Concavity in a coupling for the spin-1/2 XXZ model on an open ladder of three rungs

The bonds ⟨ij⟩ are 1–2, 1–3, 2–4, 3–4, 3–5, 4–6, 5–6. H = Σ J [SᵢˣSⱼˣ + SᵢʸSⱼʸ + Δ SᵢᶻSⱼᶻ], in the sector whose total Sᶻ is N below its maximum. Bound the lowest eigenvalue E(Δ) over the whole range given, and at its midpoint the ground-state mean O of dH/dΔ, which is Σ J SᵢᶻSⱼᶻ.
  (a) N = 3; J = 4; −1 ≤ Δ ≤ 3
  (b) N = 3; J = 4; −3/2 ≤ Δ ≤ 1/2
  (c) N = 3; J = 4 on 1–2, 5–6 and 16 elsewhere; −3/2 ≤ Δ ≤ 1/2
  (d) N = 3; J = 4; 1 ≤ Δ ≤ 5

Bounds are rounded outwards (lower ones down, upper ones up). Percentages come from the rounded numbers as printed.

(a) Turn sites 1, 4 and 5 by π about z, which reverses the sign of the transverse terms (Marshall). No off-diagonal element is positive, so by Perron–Frobenius some ground state is nonnegative and has every symmetry. Up to the site permutations (1 5)(2 6) and (1 2)(3 4)(5 6), and flipping all spins, the amplitudes (with their weights) are ψ₁ on ↓↓↓↑↑↑ (4), ψ₂ on ↓↓↑↑↓↑ (8), ψ₃ on ↓↑↓↑↓↑ (2), ψ₄ on ↓↑↓↑↑↓ (4), ψ₅ on ↓↑↑↓↓↑ (2). The weight w counts the configurations that share an amplitude. H is symmetric for the squared norm Σ wψ², and ⟨H⟩ = Σ wψ(Hψ)/Σ wψ². On the amplitudes, H acts as
  (Hψ)₁ = (−2 + Δ)ψ₁ − 4ψ₂
  (Hψ)₂ = −2ψ₁ + (−2 − Δ)ψ₂ − 2ψ₄ − 2ψ₅
  (Hψ)₃ = Δψ₃ − 4ψ₄ − 2ψ₅
  (Hψ)₄ = −4ψ₂ − 2ψ₃ + (−2 − 3Δ)ψ₄ − 2ψ₅
  (Hψ)₅ = −8ψ₂ − 2ψ₃ − 4ψ₄ − 7Δψ₅

For any positive ψ, the lowest level is a weighted average of the entry-by-entry ratios Hψ/ψ, as the overlap of ψ with that nonnegative ground state shows. So the least ratio is a lower bound (Barta). Barta's bound at the two ends:
  at Δ = −1, ψ = (1, 1, 1, 1, 1) gives Hψ = (−7, −7, −7, −7, −7) and E ≥ −7
  at Δ = 3, ψ = (1, 6, 5, 10, 43) gives Hψ = (−23, −138, −111, −230, −1001) and E ≥ −1001/43 ≥ −23.28
A minimum of linear functions is concave, so in between E lies above the chord through these bounds: E ≥ −11.07 − 4.07Δ.

The trial state (2, 5, 5, 8, 15) gives
  E ≤ [−192 − 2400 − 620 − 2432 − 2460 + (16 − 200 + 50 − 768 − 3150)Δ]/(16 + 200 + 50 + 256 + 450) = (−8104 − 4052Δ)/972,
so −15.140 ≤ E(1) ≤ −12.5. The midpoint's ground state is a trial state at both ends, so E(midpoint ± s) ≤ E(midpoint) ± sO. Thus (−23.28 + 12.5)/2 ≤ O ≤ (−12.5 + 7)/2, or −5.390 ≤ O ≤ −2.750. Numerically (uncertified) E(1) ≈ −12.518 and O ≈ −4.173, so the range is 63% of |O|.

(b) Now
  (Hψ)₁ = (−2 + Δ)ψ₁ − 4ψ₂
  (Hψ)₂ = −2ψ₁ + (−2 − Δ)ψ₂ − 2ψ₄ − 2ψ₅
  (Hψ)₃ = Δψ₃ − 4ψ₄ − 2ψ₅
  (Hψ)₄ = −4ψ₂ − 2ψ₃ + (−2 − 3Δ)ψ₄ − 2ψ₅
  (Hψ)₅ = −8ψ₂ − 2ψ₃ − 4ψ₄ − 7Δψ₅

Barta's bound at the two ends:
  at Δ = −3/2, ψ = (20, 15, 16, 13, 12) gives Hψ = (−130, −195/2, −100, −167/2, −78) and E ≥ −13/2 = −6.5
  at Δ = 1/2, ψ = (7, 16, 15, 23, 35) gives Hψ = (−149/2, −170, −309/2, −489/2, −745/2) and E ≥ −149/14 ≥ −10.65
The chord gives E ≥ −9.6125 − 2.075Δ.

The trial state (8, 11, 11, 13, 14) gives
  E ≤ [−1920 − 8096 − 1760 − 6240 − 4536 + (256 − 968 + 242 − 2028 − 2744)Δ]/(256 + 968 + 242 + 676 + 392) = (−22552 − 5242Δ)/2534,
so −8.575 ≤ E(−1/2) ≤ −7.86. The ends then give (−10.65 + 7.86) ≤ O ≤ (−7.86 + 6.5), or −2.790 ≤ O ≤ −1.360. Numerically E(−1/2) ≈ −7.867 and O ≈ −2.068, so the range is 69% of |O|.

(c) Now
  (Hψ)₁ = (−8 − 2Δ)ψ₁ − 16ψ₂
  (Hψ)₂ = −8ψ₁ + (−2 − 4Δ)ψ₂ − 8ψ₄ − 8ψ₅
  (Hψ)₃ = 10Δψ₃ − 4ψ₄ − 8ψ₅
  (Hψ)₄ = −16ψ₂ − 2ψ₃ + (−8 − 6Δ)ψ₄ − 2ψ₅
  (Hψ)₅ = −32ψ₂ − 8ψ₃ − 4ψ₄ − 22Δψ₅

Barta's bound at the two ends:
  at Δ = −3/2, ψ = (28, 27, 59, 28, 27) gives Hψ = (−572, −556, −1213, −576, −557) and E ≥ −557/27 ≥ −20.63
  at Δ = 1/2, ψ = (22, 31, 16, 30, 58) gives Hψ = (−694, −1004, −504, −974, −1878) and E ≥ −487/15 ≥ −32.47
The chord gives E ≥ −29.51 − 5.92Δ.

The trial state (11, 12, 8, 12, 14) gives
  E ≤ [−12320 − 30720 − 2560 − 15936 − 13888 + (−968 − 4608 + 1280 − 3456 − 8624)Δ]/(484 + 1152 + 128 + 576 + 392) = (−75424 − 16376Δ)/2732,
so −26.550 ≤ E(−1/2) ≤ −24.61. The ends then give (−32.47 + 24.61) ≤ O ≤ (−24.61 + 20.63), or −7.860 ≤ O ≤ −3.980. Numerically E(−1/2) ≈ −24.611 and O ≈ −5.967, so the range is 65% of |O|.

(d) Now
  (Hψ)₁ = (−2 + Δ)ψ₁ − 4ψ₂
  (Hψ)₂ = −2ψ₁ + (−2 − Δ)ψ₂ − 2ψ₄ − 2ψ₅
  (Hψ)₃ = Δψ₃ − 4ψ₄ − 2ψ₅
  (Hψ)₄ = −4ψ₂ − 2ψ₃ + (−2 − 3Δ)ψ₄ − 2ψ₅
  (Hψ)₅ = −8ψ₂ − 2ψ₃ − 4ψ₄ − 7Δψ₅

Barta's bound at the two ends:
  at Δ = 1, ψ = (6, 17, 15, 26, 49) gives Hψ = (−74, −213, −187, −326, −613) and E ≥ −163/13 ≥ −12.54
  at Δ = 5, ψ = (1, 3, 3, 5, 38) gives Hψ = (−9, −109, −81, −179, −1380) and E ≥ −109/3 ≥ −36.34
The chord gives E ≥ −6.59 − 5.95Δ.

The trial state (0, 1, 1, 2, 8) gives
  E ≤ [−176 − 48 − 208 − 288 + (−8 + 2 − 48 − 896)Δ]/(8 + 2 + 16 + 128) = (−720 − 950Δ)/154,
so −24.440 ≤ E(3) ≤ −23.18. The ends then give (−36.34 + 23.18)/2 ≤ O ≤ (−23.18 + 12.54)/2, or −6.580 ≤ O ≤ −5.320. Numerically E(3) ≈ −23.225 and O ≈ −6.187, so the range is 20% of |O|.